The one-dimensional soft-Coulomb model of [H–He–He–H]²⁺

Four electrons on a continuous line repel by w(r) = 1/√(r² + 0.25), in atomic units. Fixed nuclei of charges 1, 2, 2 and 1 at x = −4, −1.5, 1.5 and 4 attract each with v(x) = −1/√((x + 4)² + 0.25) − 2/√((x + 1.5)² + 0.25) − 2/√((x − 1.5)² + 0.25) − 1/√((x − 4)² + 0.25). E is the lowest singlet, and E′ the lowest triplet. Nuclear repulsion is not included.

Bounds, including those on v and orbital energies, are rounded outwards (lower ones down, upper ones up). Gaps come from the printed numbers.

Cutting the line at ±10 with Neumann conditions can only lower E, and v ≥ −0.647 outside. With one, two, three or four electrons out there, their repulsion dropped and the rest bounded as below, the energy is at least −9.971 − 0.647 = −10.618, −7.568 − 2 × 0.647 = −8.862, −4.010 − 3 × 0.647 = −5.951 or −4 × 0.647 = −2.588. So a lower bound for |x| < 10 holds on the whole line, up to −10.618.

At the nuclei, v(1.5) = −1/√30.5 − 2/√9.25 − 4 − 1/√6.5 = −5.231 and v(4) = −1/√64.25 − 2/√30.5 − 2/√6.5 − 2 = −3.271. Inside the cuts, orbitals 1 to 5 have energies of at least −4.010, −3.907, −2.727, −2.576, −2.289. Dropping w gives E ≥ −2 × 4.010 − 2 × 3.907 = −15.834.

A preliminary trial state gives E ≤ −11.91. Bazley's inequality w ≥ P[P(w + c)⁻¹P]⁻¹P − c holds for any projection P and shift c > 0. If P keeps the orbital products with energy under the cutoff −11.91 + 6c, all others stay at or above −11.91, and a finite matrix gives the bound. Projected singly, the pairs in the orbitals (1,1,2,2), even or odd under exchange, would trade means for harmonic means:
pair | number | ⟨w⟩ | 1/⟨1/(w + 0.1)⟩ − 0.1
(1,1) even | 1 | 0.860 | 0.571
(1,2) odd | 3 | 0.857 − 0.491 ≈ 0.366 | 0.340
(1,2) even | 1 | 0.857 + 0.491 ≈ 1.348 | 1.160
(2,2) even | 1 | 0.867 | 0.539
First order is about −15.834 + 0.860 + 3 × 0.366 + 1.348 + 0.867 ≈ −11.661. The cutoff −11.31 keeps 108 singlets and gives −12.017. The best trial state's main configurations in the first eight orbitals have these uncertified weights.
orbitals | energy | in that matrix's lowest state | in the best trial state
(1,1,2,2) | −2 × 4.010 − 2 × 3.907 = −15.834 | 0.7273 | 0.6806
(1,1,2,4) | −2 × 4.010 − 3.907 − 2.576 = −14.503 | 0.1476 | 0.1683
(1,2,2,3) | −4.010 − 2 × 3.907 − 2.727 = −14.551 | 0.0832 | 0.0868
(1,2,2,5) | −4.010 − 2 × 3.907 − 2.289 = −14.113 | 0.0216 | 0.0283
(1,2,3,4) | −4.010 − 3.907 − 2.727 − 2.576 = −13.220 | 0.0063 | 0.0088
(1,2,4,5) | −4.010 − 3.907 − 2.576 − 2.289 = −12.782 | 0.0031 | 0.0058
(2,2,4,4) | −2 × 3.907 − 2 × 2.576 = −12.966 | 0.0017 | 0.0025
all others | – | 0.0092 | 0.0189

Rayleigh–Ritz with walls at ±10 gives upper bounds, and gaps are relative to w's effect, 3.90.
c | cutoff | Neumann states | lower | upper | gap | time
0.1 | −11.31 | 108 | −12.017 | −11.919 | 2.5% | 60 ms
0.3 | −10.11 | 272 | −11.981 | −11.928 | 1.4% | 0.11 s
0.7 | −7.71 | 1187 | −11.955 | −11.934 | 0.54% | 0.86 s
So −11.955 ≤ E ≤ −11.934. Removing electrons in turn (the least spin is lowest, by Lieb–Mattis) leaves [H–He–He–H]³⁺ in [−9.964, −9.953], costing 1.970 to 2.002, then [H–He–He–H]⁴⁺ in [−7.56726, −7.56725], costing 2.38574 to 2.39675, then [H–He–He–H]⁵⁺ in [−4.00934, −4.00933], costing 3.55791 to 3.55793.

The same method encloses the other state.
state | bound without w (inside the cuts) | main orbitals and weight | lower | upper | minus E
lowest triplet | −14.654 | (1,1,2,3), 40% | −11.620 | −11.597 | [0.314, 0.358]

Moving the four nuclei gives:
spacings | nuclear repulsion | that plus E | E′ − E
1.5, 2, 1.5 | 4w(1.5) + 4w(2) + 4w(3.5) + w(5) = 5.8005 | [−8.515, −8.494] | [0.567, 0.614]
2, 2.5, 2 | 4w(2) + 4w(2.5) + 4w(4.5) + w(6.5) = 4.5461 | [−8.372, −8.342] | [0.405, 0.473]
2.5, 3, 2.5 | 4w(2.5) + 4w(3) + 4w(5.5) + w(8) = 3.7332 | [−8.222, −8.200] | [0.314, 0.358]
3, 3.5, 3 | 4w(3) + 4w(3.5) + 4w(6.5) + w(9.5) = 3.1653 | [−8.160, −8.101] | [0.229, 0.329]
4, 4.5, 4 | 4w(4) + 4w(4.5) + 4w(8.5) + w(12.5) = 2.4254 | [−8.100, −8.030] | [0.173, 0.292]
The total rises at each step outwards.